Making a bootstrap see the offset charge of a loop of three Josephson junctions

Superconducting islands 1 and 2 and the ground, 0, are joined by the junctions 1–0, 1–2 (flux phase π) and 2–0 (area 0.75). A junction of the default area, 1, has capacitance C and Josephson energy 2, in units of e²/2C. A further capacitance C joins each of 1–0 and 2–0. H = 4(n − g)ᵀc⁻¹(n − g) + V, where c is the capacitance matrix in units of C, nⱼ = −i ∂/∂φⱼ counts Cooper pairs, with no cut-off, the offset charges are g = (0.1, 0.75), and
  V = −2 cos φ₁ − 1.5 cos φ₂ + 2 cos(φ₁ − φ₂).
Bound the ground energy E₀.

Bounds, including those on the charging energy, ε and the shift, are rounded outwards (lower ones down, upper ones up). Gaps and percentages come from the printed numbers.

Here c = [3, −1; −1, 2.75], so the charging energy at g = 0 is (44n₁² + 32n₁n₂ + 48n₂²)/29. With the offsets it is (1100n₁² + 800n₁n₂ + 1200n₂² − 820n₁ − 1880n₂ + 746)/725. With uⱼ = exp(iφⱼ), n − g has the same commutators as n, so squares alone can't prove more than the ground energy at g = 0. But charges are integers, which makes each of these products P nonnegative:
  n₁(n₁ − 1), n₂(n₂ − 1), (n₁ + n₂)(n₁ + n₂ − 1), (n₁ − n₂)(n₁ − n₂ + 1)

Subtracting
  0.2n₂(n₂ − 1)
leaves the charging energy (1100n₁² + 800n₁n₂ + 1055n₂² − 820n₁ − 1735n₂ + 746)/725, which is at least 0.0355 for all real n. Its offset can only raise the energy, so E₀ ≥ 0.0355 + min ε, where ε is the local energy of any exp F under (220n₁² + 160n₁n₂ + 211n₂²)/145 + V. Take
  F = 0.6 cos φ₁ + 0.4 cos φ₂ − 0.6 cos(φ₁ − φ₂)
  ∂₁F = −0.6 sin φ₁ + 0.6 sin(φ₁ − φ₂)
  ∂₂F = −0.4 sin φ₂ − 0.6 sin(φ₁ − φ₂)
  ε = (−5263 − 6328 cos φ₁ − 4135 cos φ₂ + 1980 cos 2φ₁ + 960 cos(φ₁ + φ₂) + 5410 cos(φ₁ − φ₂) + 844 cos 2φ₂ − 2520 cos(2φ₁ − φ₂) − 1572 cos(φ₁ − 2φ₂) + 2439 cos(2φ₁ − 2φ₂))/7250
A sum of squares proves ε ≥ −1.57, so E₀ ≥ −1.5345. With more harmonics,
  F = 0.72 cos φ₁ + 0.42 cos φ₂ − 0.03 cos 2φ₁ − 0.65 cos(φ₁ − φ₂) + 0.03 cos(2φ₁ − φ₂) − 0.03 cos(2φ₁ − 2φ₂)
  ε = (−2682274 − 1566370 cos φ₁ − 1239444 cos φ₂ + 599628 cos 2φ₁ + 374640 cos(φ₁ + φ₂) + 1426260 cos(φ₁ − φ₂) + 362124 cos 2φ₂ − 190080 cos 3φ₁ − 40320 cos(2φ₁ + φ₂) − 741456 cos(2φ₁ − φ₂) − 594300 cos(φ₁ − 2φ₂) + 7920 cos 4φ₁ + 264720 cos(3φ₁ − φ₂) + 507427 cos(2φ₁ − 2φ₂) − 12960 cos(4φ₁ − φ₂) − 281250 cos(3φ₁ − 2φ₂) − 66024 cos(2φ₁ − 3φ₂) + 17019 cos(4φ₁ − 2φ₂) + 211380 cos(3φ₁ − 3φ₂) − 14796 cos(4φ₁ − 3φ₂) + 9756 cos(4φ₁ − 4φ₂))/2900000
Now ε ≥ −1.43, so E₀ ≥ −1.3945. On the charge states (−1, 1), (−1, 2), (0, 1), (1, 0), (1, 1),
  H = [1186/725, −0.75, −1, 0, 0; −0.75, 2106/725, 1, 0, 0; −1, 1, 66/725, 1, −1; 0, 0, 1, 1026/725, −0.75; 0, 0, −1, −0.75, 1146/725],
and the vector (0.32, −0.19, 1, −0.32, 0.29) gives E₀ ≤ −1.03.

Level L imposes ⟨O†O⟩ ≥ 0 on products of up to L of V's exponentials, or up to L − 1 and one charge, and ⟨O†PO⟩ ≥ 0 on products of up to L − 1. The duals are checked exactly. The gap is the distance to the best upper bound, relative to the shift E₀(g) − E₀(0) ≈ 0.0690.

L | free moments | lower bound without P | with P | gap | seconds
1 | 20 | −1.581 | −1.572 | 5.6 | 0.03
2 | 98 | −1.26923 | −1.20823 | 0.34 | 0.4
3 | 248 | −1.2546 | −1.1861 | 0.022 | 10

A trial state with all |nⱼ| ≤ 15 gives E₀ ≤ −1.1846. At g = 0, the last bound without P and a similar trial state put E₀(0) in [−1.2546, −1.2535], so the shift lies in [0.0674, 0.0700]. At level 2 the heaviest term with P is about 0.57 O†PO, with P = n₂(n₂ − 1) and O ≈ 1 + 0.2u₁ − 0.1u₂ − 0.1u₂⁻¹ + 0.1u₁⁻¹ + 0.1u₁u₂⁻¹ + 0.2u₁⁻¹u₂, rounded to tenths and without any smaller terms.

kept at level 2 (selected cases) | lower bound | part of the full gain
no P | −1.26923 | 0%
only ⟨P⟩ ≥ 0 | −1.25900 | 16.8%
only single islands' P | −1.20826 | 99.95%
only P = n₁(n₁ − 1) | −1.26877 | 0.8%
only P = n₂(n₂ − 1) | −1.20826 | 99.95%
only P = (n₁ + n₂)(n₁ + n₂ − 1) | −1.26005 | 15.0%
everything | −1.20823 | 100%

The last optimum without P has ⟨n⟩ = g, and its least ⟨P⟩ is ⟨n₂(n₂ − 1)⟩ = −0.066, which no integer charge allows.

As the first offset varies, with the products P shifted to follow it:

g₁ | E₀, from level 2 and a trial state
0 | [−1.200, −1.171]
0.2 | [−1.209, −1.183]
0.4 | [−1.174, −1.142]
0.6 | [−1.124, −1.091]
0.8 | [−1.152, −1.115]